Raising a lower bound with many small moment matrices: 8 electrons in 7 orbitals of fulminic acid with its C–N–O angle at 80°

Fulminic acid (CHNO, SMILES C#[N+][O-]), with its C–N–O angle set to 80°. It lies in the xy plane. Bond lengths in Å: C–N 1.15. We keep 8 electrons in 7 atom-centred combinations of RHF/6-31G* orbitals, and freeze the other 14. They are 1 = sp(C→N), 2 = sp(N→C), 3 = sp(N), 4 = pz(C), 5 = pz(N), 6 = p(C), 7 = p(O).

Let a_p and b_p remove an up and a down electron from orbital p, and E_pq = a_p†a_q + b_p†b_q. Then H = Σ h_pq E_pq + ½ Σ (pq|rs) (E_pq E_rs − δ_qr E_ps) is defined by these rounded integrals, with h_pq = h_qp and (pq|rs) = (qp|rs) = (rs|pq). Any others are set to zero. That can drop small repulsion integrals, apart from their mean field, which we add to h. With that and the rounding, this H is only a model of the active space. Energies are in millihartree.
h11 = −3753, h22 = −4566, h33 = −4072, h44 = −3356, h55 = −4138, h66 = −3345, h77 = −3339, h12 = −793, h13 = 58, h16 = −93, h17 = −64, h23 = −32, h26 = −97, h27 = −50, h36 = 140, h37 = 127, h45 = −165, h67 = −223
(11|11) = 838, (11|22) = 620, (11|33) = 417, (11|44) = 630, (11|55) = 477, (11|66) = 612, (11|77) = 352, (22|22) = 1034, (22|33) = 676, (22|44) = 452, (22|55) = 770, (22|66) = 457, (22|77) = 386, (33|33) = 781, (33|44) = 329, (33|55) = 669, (33|66) = 341, (33|77) = 347, (44|44) = 620, (44|55) = 384, (44|66) = 564, (44|77) = 336, (55|55) = 764, (55|66) = 389, (55|77) = 393, (66|66) = 652, (66|77) = 420, (77|77) = 858
(12|12) = 20, (13|13) = 25, (14|14) = 86, (16|16) = 63, (23|23) = 49, (25|25) = 89, (35|35) = 83, (46|46) = 37, (67|67) = 11
(11|12) = 42, (11|13) = −81, (11|16) = 9, (11|27) = −12, (11|36) = −22, (11|45) = 15, (11|67) = −8, (22|12) = 17, (22|13) = −15, (22|16) = 29, (22|23) = 24, (22|26) = −10, (22|27) = −21, (22|36) = −9, (33|12) = −19, (33|13) = 45, (33|16) = 18, (33|45) = −15, (33|67) = 8, (44|12) = 14, (44|13) = −58, (44|16) = 20, (44|36) = −18, (55|13) = 13, (55|16) = 28, (55|23) = 12, (55|27) = −8, (66|13) = −58, (66|16) = 42, (66|36) = −25, (77|13) = −9, (77|16) = 54, (77|23) = −26, (77|36) = −13, (77|45) = −8, (77|67) = −19
(12|13) = −11, (12|45) = 8, (13|16) = −8, (14|15) = 15, (14|24) = 8, (14|25) = 28, (14|34) = −13, (14|35) = 12, (14|46) = 18, (15|35) = 9, (16|23) = −11, (16|36) = −13, (24|25) = 9, (25|35) = 46, (34|35) = −10

E₀ is the lowest energy of this finite-basis H for 8 electrons with total spin 0. ⟨H⟩ is linear in the moments γ_pq = ⟨E_pq⟩ and Γ(pq|rs) = ⟨E_pq E_rs⟩ − δ_qr γ_ps, the spin-free one- and two-electron reduced density matrices (RDMs). As H is real, we can take the state to be real, with γ_pq = γ_qp and Γ(pq|rs) = Γ(rs|pq) = Γ(qp|sr). Minimizing ⟨H⟩ over all values of the moments that meet a chosen set of necessary conditions is a semidefinite program, and gives a lower bound (the variational 2-RDM method, or bootstrap).

Our operators are the excitations E_pq, the triplet excitations M_pq = √6 b_p†a_q, the singlet pairs S_pq = b_q a_p + b_p a_q, the triplet pairs T_pq = √6 a_q a_p, the hole pairs S† and T†, and c_p = √2 a_p and c†. The square roots only clear fractions. Averaging a state over all directions of its spin leaves γ and Γ unchanged, so we always do so, for trial states too. Then γ and Γ determine the averages of our operators' products. Normal ordering gives
⟨E_pq†E_rs⟩ = δ_pr γ_qs + Γ(qp|rs)
⟨S_pq†S_rs⟩ = Γ(pr|qs) + Γ(ps|qr)
For holes, add 2δ_pq w_rs + 2δ_rs w_pq − δ_ps w_rq − δ_rq w_ps to each Γ(pq|rs), where w = δ − γ.

The N-representability conditions that we impose are:
- Sum rules, two for the number of electrons and one for the total spin: Σ γ_pp = 8, Σ_r Γ(pq|rr) = 7γ_pq and Σ_r Γ(pr|rq) = −2γ_pq.
- Box bounds: 0 ≤ γ_pp ≤ 2, 0 ≤ Γ(pp|qq) ≤ 4, and any other γ is within ±1 and Γ within ±2.
- ⟨A†A⟩ ≥ 0 for each single operator A above.
- The square O†O has ⟨O†O⟩ ≥ 0 for every real combination O of the operators in a chosen basis, so that their moment matrix ⟨A†B⟩ is positive semidefinite. It has a block for each type of operator, and the constant 1 counts as type E. Complete blocks give the P (S, T), Q (S†, T†) and G (E, M) conditions.

This H is small enough to diagonalize, so we do that first. To make a trial state, we take the main kets of the exact lowest state, and optimize and round their amplitudes. This trial state, which we don't normalize, gives an upper bound. In its kets, pq creates the singlet pair a_p†b_q† + a_q†b_p†, and pp creates a_p†b_p†.
ψ = 50|12 33 45 77⟩ + 46|22 33 44 77⟩ + 45|22 33 45 77⟩ + 42|11 33 45 77⟩ + 41|12 33 44 77⟩ + 40|12 33 45 67⟩ + 38|22 33 45 67⟩ + 32|22 33 44 67⟩ + 30|11 33 45 67⟩ + 30|11 33 55 77⟩ + 29|11 33 44 77⟩ + 29|12 33 55 77⟩ + 26|12 33 44 67⟩ + 26|12 33 55 67⟩ + 25|11 33 55 67⟩ + 22|22 33 55 67⟩ + 22|22 33 55 77⟩ + 17|11 33 44 67⟩ + 15|22 33 45 66⟩ + 14|12 33 45 66⟩ + 11|11 33 45 66⟩ + 11|12 33 55 66⟩ + 11|22 33 44 66⟩ + 10|11 33 55 66⟩ + 10|22 33 55 66⟩ + 8|12 33 44 66⟩ − 7|17 22 33 45⟩ + 5|11 27 33 45⟩ + 5|11 33 44 66⟩ − 5|17 22 33 44⟩ − 5|22 44 55 77⟩ − 5|26 33 45 77⟩ + 4|11 27 33 55⟩ − 4|12 44 55 77⟩ − 4|16 33 45 77⟩ − 4|16 33 55 77⟩ − 4|17 22 33 55⟩ − 4|26 33 55 77⟩ − 3|11 22 33 77⟩ + 3|11 27 33 44⟩ − 3|11 44 55 77⟩ + 3|14 25 33 67⟩ + 3|14 25 33 77⟩ − 3|22 44 55 67⟩ − 3|26 33 44 77⟩ − 2|11 22 33 67⟩ + 2|11 23 55 77⟩ + 2|11 26 33 45⟩ + 2|11 26 33 55⟩ + 2|11 33 46 57⟩ − 2|11 44 55 67⟩ + 2|12 33 46 57⟩ + 2|12 36 45 77⟩ − 2|12 44 55 67⟩ − 2|13 22 45 77⟩ − 2|13 22 55 77⟩ − 2|16 22 33 45⟩ − 2|16 22 33 55⟩ − 2|16 33 44 77⟩ + 2|17 33 55 66⟩ + 2|22 33 46 57⟩ + 2|22 36 45 77⟩ + 2|27 33 45 66⟩ + 2|27 33 55 66⟩ − |11 22 45 77⟩ − |11 23 44 67⟩ − |11 23 45 67⟩ + |11 36 45 77⟩ + |12 36 44 77⟩ + |12 36 55 77⟩ + |13 22 44 67⟩ + |16 27 33 45⟩ + |17 33 45 66⟩ + |22 36 55 77⟩
Its energy is U ≈ −19462.783, and its correlation energy, counted from the determinant of its most occupied natural orbitals, is 80. The orbitals hold 0.92, 1.09, 1.99, 1.06, 0.94, 0.59 and 1.41 electrons. By the gap we mean U minus the lower bound, and by a gain or loss a rise or fall of the lower bound. We also solve with complete blocks beforehand, and use that bound and E₀ to judge our progress and decide when to stop.

We start with these operators in the basis:
Complete blocks: M, T†
The bound is then −19806.

Small matrices are cheaper than large ones, so instead of enlarging that basis we now choose small sets of operators of one type, and require each set's own moment matrix to be positive semidefinite. Sets may overlap. A step can start a new set, extend one, or merge two, and its cost is the number of new entries below the diagonal. At each step we look for moves that would rule out the current minimizer, and shortlist them by cheap estimates that use ψ. We try each candidate by solving again, and keep the one that gains most for its cost. Those that we show or work through are picked afterwards: the best of each sort of move, and a random sample of the others. Choices are made before rounding, and ties or very near ties are broken arbitrarily. Gains, losses and computed bounds follow from the rounded gaps, so a very small gain or loss shows as zero. Moments, matrix entries, weights and other diagnostics are each rounded from unrounded values, so they can disagree in the last digits, or show as zero when small. Numbers are computed in floating point unless they are called proved. Proved bounds are rounded outwards, and the windows between them come from the printed numbers, as do percentages. By the minimizer we mean the optimal moments, taken near their analytic centre if they aren't unique.

Steps 1 to 5, showing only what we keep:
step | gap | choice | cost | gain
1 | 343 | start {S33†, S55†} | 1 | 27
2 | 316 | start {E11, E55, E66} | 3 | 60
3 | 256.3 | start {S67†, S77†} | 1 | 10.7
4 | 245.6 | start {S67, S77} | 1 | 11.2
5 | 234.4 | start {E22, E44, E66} | 3 | 28.8

Step 6. The gap is 205.6. We try 22 candidates, and show 7.
The off-diagonal moments that lower the minimizer's energy most, relative to ψ, are γ37 = −0.12 (−0.02 in ψ; coefficient 254 in ⟨H⟩, counting every term with this moment), Γ(13|44) = 0.16 (0.01 in ψ; coefficient −116 in ⟨H⟩), Γ(14|14) = −0.19 (−0.01 in ψ; coefficient 86 in ⟨H⟩) and Γ(25|25) = −0.16 (−0.01 in ψ; coefficient 89 in ⟨H⟩).
candidate | a violated O | ⟨O†O⟩ | in ψ | cost | gain
merge {E11, E55, E66} and {E22, E44, E66} | E66 − 0.8 E22 + 0.8 E44 − 0.7 E55 | −0.46 | 1.1 | 4 | 19.5
add E12 to {E22, E44, E66} | E22 − E44 − 0.7 E66 + 0.5 E12 | −0.37 | 0.43 | 3 | 25.6
add E67 to {E22, E44, E66} | E22 − E66 − 0.8 E44 + 0.4 E67 | −0.20 | 0.58 | 3 | 9.0
start {S44, S45, S66} | S66 + 0.8 S44 − 0.4 S45 | −0.50 | 0.23 | 3 | 3.9
start {S14†, S25†} | S14† − S25† | −0.19 | 0.074 | 1 | 5.5
start {S24†, S25†} | S25† + 0.5 S24† | −0.069 | 0.11 | 1 | 2.2
start {S44†, S66†, S67†} | S66† + 0.9 S67† + 0.7 S44† | −0.57 | 0.51 | 3 | 4.8
We add E12 to {E22, E44, E66}.

Step 7. The gap is 180.0. We try 22 candidates, and show 7.
candidate | a violated O | ⟨O†O⟩ | in ψ | cost | gain
merge {E11, E55, E66} and {E12, E22, E44, E66} | E11 + 0.7 E44 − 0.6 E12 − 0.5 E22 − 0.5 E55 | −0.41 | 0.60 | 6 | 26.3
add E21 to {E12, E22, E44, E66} | E22 − 0.6 E44 − 0.5 E21 − 0.4 E66 + 0.2 E12 | −0.12 | 0.13 | 4 | 15.7
add E54 to {E12, E22, E44, E66} | E44 − 0.9 E22 − 0.4 E12 + 0.4 E54 | −0.12 | 0.12 | 4 | 18.9
add S22† to {S33†, S55†} | S33† + 0.6 S22† + 0.5 S55† | −0.32 | 0.38 | 2 | 7.5
start {S44, S45, S66} | S66 + 0.7 S44 − 0.4 S45 | −0.38 | 0.19 | 3 | 2.9
start {S14†, S25†} | S25† − 0.9 S14† | −0.17 | 0.069 | 1 | 5.6
start {S15†, S25†} | S25† + 0.5 S15† | −0.069 | 0.067 | 1 | 2.2
We start {S14†, S25†}.

The dual solution is a certificate: it writes ⟨H⟩ as the bound plus nonnegative terms, such as weighted squares. A term's slack is its value in ψ, so the slacks add up to the gap and show where the bound, or ψ, falls short. In a tight certificate, an operator's square can therefore have a large weight only if the operator nearly annihilates ψ. A certificate's split into squares isn't unique, so squares that we quote in different places can come from different splits.

Step 8. The gap is 174.4. We try 21 candidates, and show 7.
Slack in each block or other part of the certificate, leaving out any that rounds to zero: E 71, M 77, S 2, S† 9, T† 15.
The minimizer has Γ(11|55) = 1.163 (0.92 in ψ), γ11 = 0.908, γ55 = 1.033, Γ(11|11) = 0.263, Γ(11|12) = 0.388, Γ(12|21) = 0.56, Γ(12|55) = 0.958 and Γ(55|55) = 0.323. For O = E55 − 0.8 E11 − 0.4 E21,
⟨O†O⟩ = [γ55 + Γ(55|55)] + 0.64[γ11 + Γ(11|11)] + 0.16[γ11 + Γ(12|21)] − 1.6Γ(11|55) − 0.8Γ(12|55) + 0.64Γ(11|12) = 1.356 + 0.749 + 0.235 − 1.861 − 0.766 + 0.248 = −0.039, against 0.36 in ψ.
candidate | a violated O | ⟨O†O⟩ | in ψ | cost | gain
merge {E11, E55, E66} and {E12, E22, E44, E66} | E11 − 0.7 E12 + 0.6 E44 − 0.5 E55 − 0.4 E22 | −0.28 | 0.42 | 6 | 22.0
add E21 to {E11, E55, E66} | E55 − 0.7 E11 − 0.4 E66 − 0.3 E21 | −0.10 | 0.40 | 3 | 6.4
add E45 to {E11, E55, E66} | E55 − 0.8 E11 − 0.7 E66 + 0.3 E45 | −0.14 | 0.43 | 3 | 6.8
add E54 to {E11, E55, E66} | E55 − 0.5 E66 − 0.4 E11 − 0.4 E54 | −0.20 | 0.17 | 3 | 16.1
add E67 to {E11, E55, E66} | E55 − E66 − 0.6 E11 + 0.3 E67 | −0.12 | 0.46 | 3 | 5.0
add E21 to {E12, E22, E44, E66} | E22 − 0.6 E44 − 0.5 E21 − 0.4 E66 + 0.2 E12 | −0.11 | 0.13 | 4 | 14.0
start {E71, E72} | E72 − 0.7 E71 | −0.11 | 0.068 | 1 | 2.3
We add E54 to {E11, E55, E66}.

Step 9. The gap is 158.3. We try 20 candidates, and show 6.
candidate | a violated O | ⟨O†O⟩ | in ψ | cost | gain
merge {E12, E22, E44, E66} and {E11, E54, E55, E66} | E44 + 0.9 E11 − 0.9 E55 − 0.7 E12 − 0.7 E22 + 0.6 E54 | −0.86 | 0.49 | 9 | 42.8
add S22† to {S33†, S55†} | S33† + 0.6 S22† + 0.4 S55† | −0.27 | 0.33 | 2 | 7.0
start {E71, E72} | E72 − 0.8 E71 | −0.11 | 0.053 | 1 | 1.9
start {S44, S66} | S66 + 0.5 S44 | −0.17 | 0.35 | 1 | 1.2
start {S22†, S33†} | S33† + 0.4 S22† | −0.092 | 0.12 | 1 | 1.3
start {S44†, S55†} | S44† − 0.8 S55† | −0.18 | 0.058 | 1 | 1.6
We merge {E12, E22, E44, E66} and {E11, E54, E55, E66}.

Step 10. The gap is 115.5. We try 20 candidates, and show 5.
Slack by part: E 30, M 66, S 3, S† 8, T† 9.
The minimizer has Γ(46|46) = −0.16 (0.00 in ψ; coefficient 37 in ⟨H⟩), Γ(44|44) = 0.34, Γ(44|45) = 0.51, Γ(44|55) = 0.92, Γ(45|54) = 0.54, Γ(46|56) = 0.01 and Γ(66|66) = 0. For O = S66 + 0.9 S44 − 0.5 S45,
⟨O†O⟩ = 2Γ(66|66) + 1.62Γ(44|44) + 0.25[Γ(44|55) + Γ(45|54)] + 3.6Γ(46|46) − 2Γ(46|56) − 1.8Γ(44|45) = 0.00 + 0.55 + 0.37 − 0.58 − 0.02 − 0.92 = −0.60, against 0.23 in ψ.
candidate | a violated O | ⟨O†O⟩ | in ψ | cost | gain
add E45 to {E11, E12, E22, E44, E54, E55, E66} | E55 − 0.8 E44 + 0.6 E45 − 0.6 E66 − 0.3 E54 | −0.22 | 0.19 | 7 | 18.9
add S44† to {S33†, S55†} | S44† − 0.6 S55† | −0.25 | 0.091 | 2 | 3.3
start {S44, S45, S66} | S66 + 0.9 S44 − 0.5 S45 | −0.60 | 0.23 | 3 | 3.5
start {S44†, S55†} | S44† − 0.6 S55† | −0.25 | 0.091 | 1 | 2.8
start {S44†, S66†, S67†} | S44† + S66† + 0.9 S67† | −0.73 | 0.81 | 3 | 3.6
We start {S44†, S55†}.

Step 11. The gap is 112.7. We try 19 candidates, and show 7.
Off the diagonal, the energy is lowered most by γ37 = −0.09 (−0.02 in ψ; coefficient 254 in ⟨H⟩), Γ(25|53) = −0.18 (−0.01 in ψ; coefficient 92 in ⟨H⟩) and Γ(13|44) = 0.14 (0.01 in ψ; coefficient −116 in ⟨H⟩).
candidate | a violated O | ⟨O†O⟩ | in ψ | cost | gain
merge {S33†, S55†} and {S44†, S55†} | S33† − 0.8 S44† + 0.8 S55† | −0.13 | 0.039 | 1 | 0.5
add S22† to {S33†, S55†} | S33† + 0.5 S22† + 0.3 S55† | −0.19 | 0.21 | 2 | 5.7
add S45† to {S33†, S55†} | S55† + 0.9 S33† + 0.6 S45† | −0.27 | 0.036 | 2 | 2.0
start {S44, S45, S66} | S66 + 0.8 S44 − 0.5 S45 | −0.54 | 0.19 | 3 | 3.4
start {S44, S66} | S66 + 0.4 S44 | −0.13 | 0.28 | 1 | 0.7
start {S11†, S12†, S44†} | S11† + 0.8 S12† + 0.5 S44† | −0.20 | 0.20 | 3 | 3.4
start {S44†, S66†, S67†} | S66† + S67† + 0.8 S44† | −0.61 | 0.52 | 3 | 3.5
We add S22† to {S33†, S55†}.

Step 12. The gap is 107.0. We try 21 candidates, and show 6.
candidate | a violated O | ⟨O†O⟩ | in ψ | cost | gain
add E31 to {E11, E12, E22, E44, E54, E55, E66} | E31 − 0.7 E66 + 0.6 E55 | −0.15 | 0.26 | 7 | 9.9
add E45 to {E11, E12, E22, E44, E54, E55, E66} | E55 − 0.7 E44 − 0.7 E66 + 0.6 E45 − 0.3 E54 | −0.18 | 0.19 | 7 | 16.1
add S66 to {S67, S77} | S66 − 0.3 S67 | −0.044 | 0.0092 | 2 | 1.1
start {S11†, S12†} | S11† + 0.8 S12† | −0.063 | 0.060 | 1 | 0.9
start {S11†, S12†, S44†} | S11† + 0.8 S12† + 0.4 S44† | −0.17 | 0.15 | 3 | 3.1
start {S14†, S24†} | S14† + 0.7 S24† | −0.066 | 0.040 | 1 | 1.6
We add E45 to {E11, E12, E22, E44, E54, E55, E66}.

Step 13. The gap is 90.9. We try 19 candidates, and show 7.
The minimizer has γ66 = 0.69 (0.59 in ψ) and Γ(46|46) = −0.16 (0.00 in ψ; coefficient 37 in ⟨H⟩). For A = S66†, B = S67† and C = S44†,
⟨A†A⟩ = 4 − 4γ66 + 2Γ(66|66) = 1.22
⟨A†B⟩ = −2γ67 + 2Γ(66|67) = −1.24, ⟨B†B⟩ = 2 − γ66 − γ77 + Γ(66|77) + Γ(67|76) = 1.08
⟨A†C⟩ = 2Γ(46|46) = −0.33, ⟨B†C⟩ = 2Γ(46|47) = −0.02, ⟨C†C⟩ = 4 − 4γ44 + 2Γ(44|44) = 0.34
So O = A + B + 0.6C has ⟨O†O⟩ = −0.48, against 0.36 in ψ.
candidate | a violated O | ⟨O†O⟩ | in ψ | cost | gain
add E31 to {E11, E12, E22, E44, E45, E54, E55, E66} | E31 − 0.7 E66 + 0.5 E55 | −0.16 | 0.20 | 8 | 11.0
add S24† to {S14†, S25†} | S14† + 0.7 S24† | −0.083 | 0.040 | 2 | 1.8
add S35† to {S14†, S25†} | S35† − 0.7 S14† + 0.7 S25† | −0.092 | 0.031 | 2 | 2.2
start {S11, S44, S66} | S66 + 0.4 S44 + 0.3 S11 | −0.21 | 0.34 | 3 | 2.3
start {S14†, S15†, S24†} | S14† + 0.6 S24† + 0.2 S15† | −0.094 | 0.020 | 3 | 2.0
start {S14†, S24†} | S14† + 0.7 S24† | −0.083 | 0.040 | 1 | 1.7
start {S44†, S66†, S67†} | S66† + S67† + 0.6 S44† | −0.48 | 0.36 | 3 | 4.1
We start {S14†, S24†}.

Step 14. The gap is 89.2. We try 19 candidates, and show 5.
Terms with most slack, taking at most one from each block: the square of E44 − 0.97 E55 + 0.64 E11 − 0.64 E22 + … with weight 89 has 13; the square of M21 − 0.71 M12 − 0.65 M22 + 0.55 M11 + … with weight 44 has 11; the square of T35† + 0.16 T15† − 0.11 T25† − 0.09 T24† + … with weight 73 has 5.
The minimizer has γ66 = 0.681 (0.59 in ψ), γ67 = 0.805, γ77 = 1.35, Γ(66|66) = 0.010, Γ(66|67) = 0.177, Γ(66|77) = 0.64 and Γ(67|76) = 0.50. For O = S67† + 0.9 S66†,
⟨O†O⟩ = [2 − γ66 − γ77 + Γ(66|77) + Γ(67|76)] + 0.81[4 − 4γ66 + 2Γ(66|66)] + 1.8[2Γ(66|67) − 2γ67] = 1.109 + 1.050 − 2.261 = −0.102, against 0.078 in ψ.
candidate | a violated O | ⟨O†O⟩ | in ψ | cost | gain
add E31 to {E11, E12, E22, E44, E45, E54, E55, E66} | E31 − 0.6 E66 + 0.5 E55 | −0.16 | 0.18 | 8 | 11.7
add S12† to {S22†, S33†, S55†} | S22† + 0.7 S33† + 0.6 S12† + 0.3 S55† | −0.13 | 0.10 | 3 | 1.6
start {S44, S66} | S66 + 0.4 S44 | −0.15 | 0.28 | 1 | 1.2
start {S44, S66, S67} | S66 + 0.4 S44 − 0.3 S67 | −0.25 | 0.14 | 3 | 3.5
start {S66†, S67†} | S67† + 0.9 S66† | −0.10 | 0.078 | 1 | 0.8
We add E31 to {E11, E12, E22, E44, E45, E54, E55, E66}.

Step 15. The gap is 77.5. We try 21 candidates, and show 7.
Off the diagonal, the energy is lowered most by Γ(25|52) = −0.67 (−0.52 in ψ; coefficient 89 in ⟨H⟩), γ37 = −0.07 (−0.02 in ψ; coefficient 254 in ⟨H⟩) and γ36 = −0.006 (0.028 in ψ; coefficient 280 in ⟨H⟩).
candidate | a violated O | ⟨O†O⟩ | in ψ | cost | gain
add E21 to {E11, E12, E22, E31, E44, E45, E54, E55, E66} | E11 + 0.6 E21 − 0.6 E22 − 0.5 E12 − 0.4 E55 | −0.045 | 0.073 | 9 | 5.9
add S66 to {S67, S77} | S66 − 0.8 S67 + 0.5 S77 | −0.12 | 0.065 | 2 | 1.2
add S35† to {S14†, S25†} | S35† + 0.8 S25† − 0.6 S14† | −0.10 | 0.045 | 2 | 2.3
start {S66, S67} | S66 − 0.3 S67 | −0.037 | 0.0092 | 1 | 0.1
start {S11†, S12†} | S11† + 0.8 S12† | −0.076 | 0.060 | 1 | 1.1
start {S22†, S45†, S55†} | S55† + 0.7 S45† + 0.4 S22† | −0.14 | 0.13 | 3 | 1.2
start {S44†, S66†, S67†} | S66† + S67† + 0.6 S44† | −0.39 | 0.36 | 3 | 2.6
We add S35† to {S14†, S25†}.

Step 16. The gap is 75.2. We try 20 candidates, and show 6.
The minimizer has Γ(33|33) = 1.74 (1.99 in ψ), Γ(11|11) = 0.236 (0.37 in ψ), γ33 = 1.87 (1.99 in ψ), γ11 = 0.908, Γ(11|12) = 0.395, Γ(11|33) = 1.748, Γ(12|21) = 0.60 and Γ(12|33) = 1.824. For O = E11 − 0.8 E33 + 0.7 E21,
⟨O†O⟩ = [γ11 + Γ(11|11)] + 0.64[γ33 + Γ(33|33)] + 0.49[γ11 + Γ(12|21)] − 1.6Γ(11|33) + 1.4Γ(11|12) − 1.12Γ(12|33) = 1.144 + 2.310 + 0.739 − 2.797 + 0.553 − 2.043 = −0.094, against 0.060 in ψ.
candidate | a violated O | ⟨O†O⟩ | in ψ | cost | gain
add E77 to {E11, E12, E22, E31, E44, E45, E54, E55, E66} | E22 + 0.9 E11 − 0.9 E66 − 0.9 E77 | −0.23 | 0.064 | 9 | 8.1
start {E11, E21, E33} | E11 − 0.8 E33 + 0.7 E21 | −0.094 | 0.060 | 3 | 1.6
start {S11†, S12†} | S11† + 0.8 S12† | −0.080 | 0.060 | 1 | 1.4
start {S11†, S12†, S66†} | S11† + 0.8 S12† + 0.1 S66† | −0.10 | 0.079 | 3 | 2.3
start {S11†, S22†} | S22† − 0.8 S11† | −0.035 | 0.053 | 1 | 0.4
start {S66†, S67†} | S67† + 0.9 S66† | −0.084 | 0.078 | 1 | 0.5
We start {S11†, S12†}.

Steps 17 to 21, showing only what we keep:
step | gap | choice | cost | gain
17 | 73.8 | start {E41, E52} | 1 | 1.1
18 | 72.7 | start {S44, S45, S66} | 3 | 2.8
19 | 69.9 | start {S23†, S45†, S55†} | 3 | 2.4
20 | 67.5 | add E46 to {E41, E52} | 2 | 1.2
21 | 66.3 | add E77 to {E11, E12, E22, E31, E44, E45, E54, E55, E66} | 9 | 4.6

We stop here to keep the program small. We end with 11 sets and 65 entries, for which the bound is −19524.5 and the gap is 61.7:
set | loss if removed
E41, E46, E52 | 2.6
E11, E12, E22, E31, E44, E45, E54, E55, E66, E77 | 205.9
S67, S77 | 0.4
S44, S45, S66 | 1.2
S67†, S77† | 18.0
S44†, S55† | 0.0
S22†, S33†, S55† | 15.9
S14†, S24† | 1.1
S14†, S25†, S35† | 1.6
S11†, S12† | 0.1
S23†, S45†, S55† | 0.7
Merging all the sets of each type would take 179 entries and leave a gap of 52.8.

Completing every block, which gives all of P, Q and G, would leave a gap of 10.43. Adding the T1 and T2 conditions as well, ⟨O†O + OO†⟩ ≥ 0 for every cubic O, would leave 3.91.

The sum-of-squares certificate for the conditions that we chose, rounded to rational numbers and verified in exact arithmetic, proves E₀ ≥ −19524.5. These are some of its main squares:
weight | operator | slack
114 | E22 − 0.77 E44 − 0.77 E66 + 0.59 E12 + … | 8
86 | M12 − 0.48 M11 + 0.47 M22 − 0.17 M16 + … | 4
70 | M21 − 0.41 M22 + 0.26 M23 + 0.25 M13 + … | 4
57 | M41 − 0.76 M42 − 0.29 M25 − 0.25 M14 + … | 3
45 | M77 + 0.73 M67 + 0.34 M55 + 0.25 M44 + … | 2
43 | M62 − 0.76 M61 + 0.45 M72 − 0.26 M32 + … | 4
To see why E44 and E22 go together, note that E44|12 33 45 67⟩ = E22|12 33 45 67⟩. So this ket of ψ is annihilated by E44 − E22. Its square averages to 0.68 in ψ, against 1.5 for E44 alone.
The operator M12 + 1.1 M22 puts an electron into the bonding combination of sp(C→N) and sp(N→C), φ1 + 1.1φ2 (where φ_p is orbital p), which already holds 1.98 electrons. So its square averages to only 0.071 in ψ, against 1.6 for M12 alone.
The operator M21 − 0.9 M22 takes an electron from the antibonding combination of sp(C→N) and sp(N→C), φ1 − 0.9φ2, which holds only 0.02 electrons. So its square averages to only 0.050 in ψ, against 1.1 for M21 alone.

With the trial state, we have proved −19524.5 ≤ E₀ ≤ −19462.7, a window of 61.8, or 77% of ψ's correlation energy. Our earlier diagonalization gave E₀ ≈ −19466.4, so the lower bound is off by 58.1 and the upper by 3.7.